Barta's bound for the XXZ model on a triangle of triangles

For 9 spins 1/2, H = Σ (−SᵢˣSⱼˣ − SᵢʸSⱼʸ + SᵢᶻSⱼᶻ) over 12 bonds: 1–2, 1–3, 1–9, 2–3, 3–4, 4–5, 4–6, 5–6, 6–7, 7–8, 7–9, 8–9. Bound the lowest energy E with total Sᶻ = 1/2, and the step from E to the lowest energy with Sᶻ = 3/2.

Bounds are rounded outwards (lower ones down, upper ones up) unless marked “about”. Errors and the step's range come from the printed bounds.

Every exchange element is −1/2, though the graph has odd loops, so E ≥ min Hψ/ψ for any ψ > 0 on the 126 configurations with 4 spins down. If a counts antiparallel bonds, ψ = 1 has Hψ/ψ = 3 − a. As a is at most 9 and averages 12×2×4×5/(9×8) = 20/3, −6 ≤ E ≤ −3.666.

Take ψ = tᵃ with t = 1.28. Exchanging an antiparallel bond's spins adds −½t^(the change in a) to the diagonal energy. The worst configuration at each a:
a | configurations | down spins of the worst | Hψ/ψ
9 | 12 | {1,3,5,7} | −1.5 − ½(2 + 5t⁻¹ + 2t⁻²) ≥ −5.064
8 | 30 | {1,3,6,7} | −1 − ½(2t + 4 + 2t⁻¹) ≥ −5.062
7 | 36 | {1,2,6,7} | −0.5 − ½(t² + 3t + 3) ≥ −4.740
6 | 21 | {3,4,6,7} | −½(2t² + 4t) ≥ −4.199
5 | 12 | {1,2,3,6} | 0.5 − ½(t⁴ + t² + 1 + t⁻¹ + t⁻²) ≥ −2.858
4 | 9 | {1,2,3,5} | 1 − ½(t⁴ + t² + t + t⁻¹) ≥ −2.193
3 | 6 | {1,2,3,4} | 1.5 − ½(t⁴ + t² + t) ≥ −1.302
So E ≥ −5.064. Raising t worsens the row a = 8, and lowering it a = 9. Numerically, those values of a hold 42% and 30% of the true state's weight.

For comparison, H is half the sum of the stars of 2 and 3 bonds around every site, with the minima −(2 + 2)/4 and −(3 + 2)/4, so E ≥ ½(−3×1 − 6×1.25) = −5.25.

The eigenvector certifies −4.54930 ≤ E ≤ −4.54929. Barta's and Rayleigh's bounds, each optimized, with parameters counted after symmetry and errors relative to that upper end:
  tᵃ (1 parameter): −5.062 (11%) and −4.478 (1.6%)
  a factor per bond and site (4 parameters): −4.828 (6.1%) and −4.521 (0.62%)
  + pairs at distance 2 (6 parameters): −4.618 (1.5%) and −4.5472 (0.046%)
  + all pairs (7 parameters): −4.598 (1.1%) and −4.5481 (0.026%)
Rayleigh's best t is about 1.476, and at its unrounded value Barta's bound is about −5.3.

With 3 spins down, such functions give [−4.085, −3.9569]. So by them alone the step lies between −4.085 + 4.5481 = 0.4631 and −3.9569 + 4.598 = 0.6411. That sector's eigenvector certifies [−3.96180, −3.96179], and the two eigenvectors narrow the difference to [0.58749, 0.58751].